Deep tunnelling of CCl₃ in fluoro(trichloromethyl)silane

The CCl₃ group of fluoro(trichloromethyl)silane (SMILES F[SiH2]C(Cl)(Cl)Cl) turns about its C–Si bond. In cm⁻¹, on 2π-periodic functions,

H = −0.539 d²/dφ² + V, V = 1548(1 − cos 3φ)/2 + 19(1 − cos 6φ)/2.

V was fitted to MP2/def2-TZVP energies along a relaxed scan, and F = 0.539 comes from the reduced moment of inertia; the rounded numbers define H.

The ground state, of energy E₀, has period 2π/3. The lowest level whose state gains a phase exp(2πi/3) over that angle lies higher by δ. Bound δ without subtracting two energies. All claims are about this model, not about experiment.

Bounds on E₀, δ and the integrals M and R are rounded outwards (lower ones down, upper ones up), but the tabulated q± and ψ± to the nearest. Ratios, percentages and bounds on δ come from the printed numbers.

Put θ = 3φ, let ψ be the ground state, and write M = ∫ψ² dθ and R = ∫ψ⁻² dθ over one period. Write the other state as fψ, with f(θ + 2π) = exp(2πi/3)f(θ). Then δ = min 4.851∫ψ²|f′|²/∫ψ²|f|². Over any period f changes by √3|f|, so by Cauchy–Schwarz 3|f|² ≤ R∫ψ²|f′|², and δ ≥ 14.553/(MR). Since 4·19 < 1548, V rises all the way from θ = 0 to π, and ψ falls. Now try f = 1 + (exp(2πi/3) − 1)t, with t(θ) = R⁻¹∫₀^θ ψ⁻². It has |f|² = 1 − 3t(1 − t), and ψ²t ≤ θ/R up to π, so ∫ψ²|f|² ≥ M − 3π²/R and δ ≤ 14.553/(MR − 3π²).

A rough E₀ is enough. With c = cos θ, exp(9c) has local energy 400.069 − 730.341c + 373.931c² ≥ 43.45, which is Barta's lower bound. The state cos^36(θ/2) has ⟨c⟩ = 36/37 and energy 4.851·36²/284 + 1548/74 + 19·73/(37·38) ≈ 22.137 + 20.919 + 0.986. So 43.45 ≤ E₀ ≤ 44.05.

Start at the barrier top with ψ = 1, ψ′ = 0, and follow ψ″ = qψ, q = (V − E₀)/4.851, into the well. By Sturm's comparison a larger q makes ψ larger. On 8 steps of 22.5°, use q₊ = (max V − 43.45)/4.851 or q₋ = (min V − 44.05)/4.851, with values of ψ± at each step's end:

θ | V | q₋ | q₊ | ψ₋ | ψ₊
180° to 157.5° | 1548.0 to 1491.9 | 298.5 | 310.2 | 442 | 504
157.5° to 135° | 1491.9 to 1330.8 | 265.3 | 298.6 | 273000 | 450000
135° to 112.5° | 1330.8 to 1086.4 | 214.9 | 265.4 | 9.11×10⁷ | 2.79×10⁸
112.5° to 90° | 1086.4 to 793.0 | 154.4 | 215.0 | 1.31×10¹⁰ | 9.31×10¹⁰
90° to 67.5° | 793.0 to 494.0 | 92.76 | 154.5 | 6.57×10¹¹ | 1.34×10¹³
67.5° to 45° | 494.0 to 236.2 | 39.61 | 92.88 | 9.82×10¹² | 6.74×10¹⁴
45° to 22.5° | 236.2 to 61.7 | 3.638 | 39.73 | 3.94×10¹³ | 1.01×10¹⁶
22.5° to 0° | 61.7 to 0.0 | −9.081 | 3.762 | held | 4.08×10¹⁶

The first entries are cosh(17.28π/8) and cosh(17.61π/8). ψ₋ is held constant from the step on which it would turn down, since the true ψ keeps rising. Integrating exactly, M ≤ 2∫ψ₊² ≤ 5.41×10³² and R ≤ 2∫ψ₋⁻² ≤ 0.1158, which already proves δ ≥ 2.32×10⁻³¹ cm⁻¹. The table refines the steps, and its starred rows use 44.0316 ≤ E₀ ≤ 44.0319, from 23 plane waves and a Schur complement.

steps | M | R | δ | upper/lower | time
8 | [1.72×10²⁷, 5.41×10³²] | [0.1135, 0.1158] | [2.32×10⁻³¹, 7.46×10⁻²⁶] | 320000 | 1 ms
20 | [1.05×10²⁹, 1.65×10³¹] | [0.11356, 0.11394] | [7.74×10⁻³⁰, 1.23×10⁻²⁷] | 160 | 2 ms
100 | [8.13×10²⁹, 2.30×10³⁰] | [0.113577, 0.113628] | [5.56×10⁻²⁹, 1.58×10⁻²⁸] | 2.8 | 7 ms
500 | [1.21×10³⁰, 1.55×10³⁰] | [0.113584, 0.113613] | [8.26×10⁻²⁹, 1.06×10⁻²⁸] | 1.28 | 30 ms
2500 | [1.31×10³⁰, 1.43×10³⁰] | [0.113586, 0.113611] | [8.95×10⁻²⁹, 9.79×10⁻²⁹] | 1.094 | 200 ms
2500* | [1.317×10³⁰, 1.371×10³⁰] | [0.1136083, 0.1136094] | [9.34×10⁻²⁹, 9.73×10⁻²⁹] | 1.042 | 200 ms
20000* | [1.3403×10³⁰, 1.3471×10³⁰] | [0.11360876, 0.11360891] | [9.509×10⁻²⁹, 9.558×10⁻²⁹] | 1.0052 | 1.4 s

At 2500 steps the rough E₀ accounts for 54% of ln(upper/lower). In the end E₀ is known to 0.0003 cm⁻¹ and δ to 4.9×10⁻³¹, or 0.52% of itself; subtraction would need both levels to 33 digits (uncertified, it gives 9.5331×10⁻²⁹). Half a tunnelling period of the CCl₃ group in fluoro(trichloromethyl)silane is about 1.8×10¹⁷ s. Mathieu's deep-well formula 29.106·√(2/π)·s^(3/4)·exp(−4√s), with s = 1548/4.851 ≈ 319.109 and the term 19(1 − cos 6φ)/2 ignored, gives 1.63×10⁻²⁸, or 1.71 times the lower bound.

Gaps and ratios use the printed bounds unless stated. Intermediate decimals and uncertified values are each rounded from full precision. The final bounds are the row with 20000 steps, and the worked staircase is the first row.